Lowest level of a polyomino of 14 squares with hard, attractive and free walls

· · A B C
D · E F G
H I J K ·
L M N · ·

In the union of these 14 unit squares, a particle has the energy ∫|∇ψ|² + ∮αψ², so that ∂ψ/∂n + αψ = 0 on the boundary. Here α = 0 (free, or Neumann) along the bottom of LMN; α = −2 along the top of ABC and the right of K; and α = ∞ (hard, ψ = 0) on every other wall. Bound the lowest eigenvalue λ, in the continuum, and decide its sign. How does λ respond to a change of one wall?

Bounds are rounded outwards (lower ones down, upper ones up). Gaps come from the printed numbers.

Along a straight run of squares, the energy per unit probability is at least the lowest level of an interval with the same length and end coefficients.

direction | runs | length | α at the ends | level ≥
along x | ABC, EFG, LMN | 3 | ∞, ∞ | 1.0966
along x | D | 1 | ∞, ∞ | 9.8696
along x | HIJK | 4 | −2, ∞ | −4.0000
along y | AEJN | 4 | −2, 0 | −4.0001
along y | BFK | 3 | −2, ∞ | −4.0000
along y | CG | 2 | −2, ∞ | −3.9947
along y | DHL | 3 | 0, ∞ | 0.2741
along y | IM | 2 | 0, ∞ | 0.6168

No square's two runs are cheaper than J's, so slicing gives λ ≥ −8.0001.

From above, try a piecewise bilinear ψ with these corner values:

 ·  ·  0 17 17  0
 0  0  0  2  2  0
 0  0  0  0  0  0
 0  0  0  0  0  ·
 0  0  0  0  ·  ·

Summed over A to N, ∫|∇ψ|² = (1104 + 1350 + 1104 + 0 + 16 + 24 + 16 + 0 + 0 + 0 + 0 + 0 + 0 + 0)/6 = 1807/3 and ∫ψ² = (1308 + 3924 + 1308 + 0 + 16 + 48 + 16 + 0 + 0 + 0 + 0 + 0 + 0 + 0)/36 = 1655/9. The integral of ψ² is 1445/3 where α = −2. So λ ≤ −3249/1655 ≤ −1.963.

Hersch's method gives each shared edge its own number p, and adds p∫ψ² over that edge to the energy on one side and −p∫ψ² on the other, which changes nothing in total. Each square then separates into intervals with these Robin coefficients at their ends (α at walls), and λ is at least the lowest square's level. The table gives each interval's two coefficients and its ground state, with rounded constants and coordinates measured within the square, and adds up the exact levels, each rounded down.

square | x ends: ground state | y ends: ground state | level ≥
A | (∞, −0.604): sin(1.05x) | (1.966, −2): cosh(2.00y + 2.4) | 1.0981 − 4.0026 = −2.9045
B | (0.604, 0.604): cos(1.05x − 0.52) | (1.997, −2): cosh(2.00y + 3.6) | 1.0956 − 4.0003 = −2.9047
C | (−0.604, ∞): sin(1.05(1−x)) | (1.993, −2): cosh(2.00y + 3.2) | 1.0981 − 4.0006 = −2.9025
D | (∞, ∞): sin(πx) | (−3.579, ∞): sinh(3.57(1−y)) | 9.8696 − 12.7690 = −2.8994
E | (∞, −0.655): sin(0.983x) | (1.922, −1.966): cosh(1.97y + 2.2) | 0.9663 − 3.8687 = −2.9024
F | (0.655, 0.742): cos(1.12x − 0.53) | (0.529, −1.997): cosh(2.04y + 0.27) | 1.2473 − 4.1507 = −2.9034
G | (−0.742, ∞): sin(0.857(1−x)) | (∞, −1.993): sinh(1.91y) | 0.7352 − 3.6366 = −2.9014
H | (∞, −1.943): sinh(1.85x) | (−0.551, 3.579): sin(0.718(1−y) + 0.20) | −3.4191 + 0.5161 = −2.9030
I | (1.943, −2.793): cosh(2.80x + 0.86) | (1.675, ∞): sin(2.22(1−y)) | −7.8218 + 4.9180 = −2.9038
J | (2.793, −0.37): sin(0.866x + 0.30) | (2.484, −1.922): sinh(1.91y + 1.0) | 0.7506 − 3.6522 = −2.9016
K | (0.37, −2): cosh(2.05x + 0.18) | (∞, −0.529): sin(1.13y) | −4.1896 + 1.2870 = −2.9026
L | (∞, −1.931): sinh(1.84x) | (0, 0.551): cos(0.681y) | −3.3675 + 0.4631 = −2.9044
M | (1.931, −0.535): sin(0.496x + 0.25) | (0, −1.675): cosh(1.77y) | 0.2463 − 3.1479 = −2.9016
N | (0.535, ∞): sin(1.85(1−x)) | (0, −2.484): cosh(2.52y) | 3.4299 − 6.3333 = −2.9034

Hence λ ≥ −2.9047, set by B. Subdividing tightens this. Each row below uses the optimal p on its grid for the lower bound, and Rayleigh–Ritz with piecewise biquadratic functions for the upper one. The best trial state's kinetic energy is 5.11. Graded parts grow as 1:3:5:… from both ends.

parts per side | numbers p | functions | lower | upper | gap/kinetic energy | time
1 | 18 | 48 | −2.9041 | −2.8385 | 1.3% | 9 ms
2 equal | 92 | 210 | −2.9034 | −2.8965 | 0.14% | 20 ms
4 graded | 408 | 870 | −2.9027 | −2.9009 | 0.035% | 50 ms
8 graded | 1712 | 3534 | −2.90235 | −2.90200 | 0.0068% | 0.2 s
16 graded | 7008 | 14238 | −2.90223 | −2.90211 | 0.0023% | 0.7 s

The attraction pulls λ below zero, which the bilinear trial state is the first to prove.

With a single wall changed, the same two methods give these enclosures of λ, for seven of the twelve walls.

wall | α | lower | upper
bottom of LMN | 0 → ∞ | −2.903 | −2.902
right of K | −2 → 0 | −2.902 | −2.901
top of ABC | −2 → 0 | 1.204 | 1.266
right of N | ∞ → 0 | −2.903 | −2.902
right of D | ∞ → 0 | −2.903 | −2.902
bottom of G | ∞ → 0 | −2.906 | −2.905
left of DHL | ∞ → 0 | −2.903 | −2.902